Bounds on the spin states of a linear bridge between two t₂g³ ions

The cluster has eight orbitals and 10 electrons, with model parameters in eV:
- ion A: orbitals xz, yz and xy at ε = −7.8, with xz and yz raised by 0.5; U = 5, J = 0.8
- ligand L: orbitals x and y at ε = −6; U = 3, J = 0.6
- ion B: orbitals xz, yz and xy at ε = −7.8, with xy raised by 0.5; U = 5, J = 0.8
Each atom has Σ εᵢnᵢ + U Σ nᵢ↑nᵢ↓, plus Kanamori's (U − 5J/2)nᵢnⱼ − 2J Sᵢ·Sⱼ + J(c†ᵢ↑c†ᵢ↓cⱼ↓cⱼ↑ + h.c.) for each pair of its orbitals. The hopping −t Σσ (c†ᵢσ cⱼσ + h.c.) has t = 0.9 for A(xz)–L(x), A(yz)–L(y), B(xz)–L(x) and B(yz)–L(y).

E(S) is this finite model's lowest energy with total spin S, measured from −41.7 eV, the rounded minimum without hopping. Which spin is lowest, and how much of the Hilbert space does a proof need?

Bounds are rounded outwards (lower ones down, upper ones up, after a tiny safety margin that can shift even round values). Unless stated otherwise, differences and percentages come from the printed numbers, and those marked ≤ are rounded up.

Write n(s) for an atom with n electrons and spin s. The atomic multiplets used below are
- A: 2(1) at −12.5; 3(3/2) at −14.6; 3(1/2) at −12.2 and −10.6; 4(1) at −10.1; 5(1/2) at −3
- L: 2(1) at −10.8; 2(0) at −9.6 and −8.4; 3(1/2) at −12; 4(0) at −12
- B: 2(1) at −12.5; 3(3/2) at −15.1; 3(1/2) at −12.7 and −11.1; 4(1) at −11.1; 5(1/2) at −4.5

Sort the states of spin S into classes by the multiplet on each atom. If a state's parts have lengths xₖ, then ⟨H⟩ ≥ Σ fₖxₖ² − 2Σ τₖₗxₖxₗ, where fₖ is class k's atomic energy and τₖₗ, for l < k, is the norm of the hopping between two classes. So this comparison matrix's lowest eigenvalue bounds E(S) from below. H also conserves the parity of the electron count in each of {A(xz), L(x), B(xz)}, {A(yz), L(y), B(yz)}, A(xy) and B(xy), so each parity sector can have its own matrix, and E(S) is at least the least of their bounds. Numerically a lowest state lies in (even, even, odd, odd) for S = 0 and 3. There the matrix has 49 classes for S = 0 and six classes for S = 3, of which the table lists the main ones.

class | A L B | f | τ to earlier rows, S = 0 | τ to earlier rows, S = 3 | x² at the bound, S = 0 | true weight
1 | 3(3/2) 4(0) 3(3/2) | 0 | – | – | 0.840 | 0.845
2 | 3(3/2) 3(1/2) 4(1) | 4 | 1.27 to 1 | 1.27 to 1 | 0.082 | 0.081
3 | 4(1) 3(1/2) 3(3/2) | 4.5 | 1.27 to 1 | 1.27 to 1 | 0.065 | 0.064
4 | 2(1) 4(0) 4(1) | 6.1 | 1.04 to 2 | no such state | 0.002 | 0.002
5 | 3(1/2) 3(1/2) 4(1) | 6.4 | 0.972 to 4 | no such state | 0.0007 | 0.0002
6 | 4(1) 3(1/2) 3(1/2) | 6.9 | – | no such state | 0.0005 | 0.0002
7 | 4(1) 4(0) 2(1) | 7.1 | 1.04 to 3, 0.972 to 6 | no such state | 0.002 | 0.001
8 | 3(1/2) 3(1/2) 4(1) | 8 | 0.636 to 4 | no such state | 0.0002 | 0.00006
9 | 4(1) 3(1/2) 3(1/2) | 8.5 | 0.636 to 7 | no such state | 0.0001 | 0.00005
10 | 4(1) 2(1) 4(1) | 9.7 | 0.520 to 2, 0.520 to 3, 0.972 to 5, 0.972 to 6, 0.636 to 8, 0.636 to 9 | 0.900 to 2, 0.900 to 3 | 0.001 | 0.0009
11 | 4(1) 2(0) 4(1) | 10.9 | 1.04 to 2, 1.04 to 3, 0.900 to 5, 0.900 to 6, 0.636 to 8, 0.636 to 9 | no such state | 0.003 | 0.003
12 | 3(3/2) 2(1) 5(1/2) | 11.8 | 1.27 to 2 | 1.27 to 2 | 0.0009 | 0.0009
13 | 4(1) 2(0) 4(1) | 12.1 | 0.735 to 2, 0.735 to 3, 0.687 to 5, 0.687 to 6, 0.450 to 8, 0.450 to 9 | no such state | 0.001 | 0.001
14 | 5(1/2) 2(1) 3(3/2) | 12.8 | 1.27 to 3 | 1.27 to 3 | 0.0006 | 0.0006
the rest | … | … | … | … | 0.0005 | 0.0002

With their entries unrounded, the whole matrices' lowest eigenvalues are at least −0.7506 and −0.6965. Next, keep all states below a cut in f. Alone they give an upper bound. Keeping their coupling to the rest, whose own block is replaced by floors from its comparison matrix, gives a lower bound. For S = 0 the cuts keep 1, 1, 38, 365 and 787 of 1176 states. The last row is a verified diagonalization, and the others took 24 s in all.

method | E(0) | E(1) | E(2) | E(3)
classes by charge alone | ≥ −1.3374 | ≥ −1.3375 | ≥ −1.2204 | ≥ −0.7298
classes by multiplet | ≥ −0.7506 | ≥ −0.9838 | ≥ −0.9555 | ≥ −0.6965
classes by multiplet and parity | ≥ −0.7506 | ≥ −0.8952 | ≥ −0.8746 | ≥ −0.6965
cut at 1 eV | [−0.751, 0.001] | [−0.896, 0.001] | [−0.875, 0.001] | [−0.697, 0.001]
cut at 3 eV | [−0.751, 0.001] | [−0.896, 0.001] | [−0.875, 0.001] | [−0.697, 0.001]
cut at 6 eV | [−0.7506, −0.6614] | [−0.896, −0.661] | [−0.797, −0.661] | [−0.6965, −0.6614]
cut at 10 eV | [−0.7498, −0.6875] | [−0.7546, −0.6863] | [−0.7214, −0.6839] | [−0.6965, −0.6804]
cut at 16 eV | [−0.7458, −0.7434] | [−0.7376, −0.7356] | [−0.7209, −0.7201] | [−0.6965, −0.6964]
all states | [−0.74513, −0.74512] | [−0.73707, −0.73706] | [−0.72088, −0.72087] | [−0.69643, −0.69642]

For S = 0 the multiplet bound in the sector shown misses the last row's upper end by 0.00548 eV, or 0.74% of |E(0)|, which measures the gain from hopping. Making the true state's couplings between classes all negative accounts for 20% of the unrounded slack; that part is interference around loops of classes. The ground state is a singlet, and the triplet is 8.05 to 8.07 meV higher. Given its upper bound, the rows down to the cut at 16 eV already exclude the other spins shown. Comparing the bounds by multiplet and parity with each other would wrongly favour S = 1. Successive intervals from S = 0 are in the ratio 1 : 2.01 : 3.03, where a Heisenberg coupling gives 1 : 2 : 3 and pure double exchange gives equal ones.

With every hopping scaled, the bound by multiplet and parity and a numerical eigenvector give these brackets.

factor | E(0) | E(1) | E(2) | E(3) | width/|E(0)|
0.25 | [−0.04773, −0.04772] | [−0.04823, −0.04768] | [−0.04823, −0.04760] | [−0.04749, −0.04748] | ≤0.03%
0.5 | [−0.18998, −0.18988] | [−0.1982, −0.1892] | [−0.1981, −0.1880] | [−0.18628, −0.18627] | 0.053%
1.5 | [−1.699, −1.633] | [−2.504, −1.601] | [−2.177, −1.535] | [−1.43515, −1.43514] | 4.0%
2 | [−3.200, −2.821] | [−5.091, −2.744] | [−3.999, −2.577] | [−2.32303, −2.32302] | 13%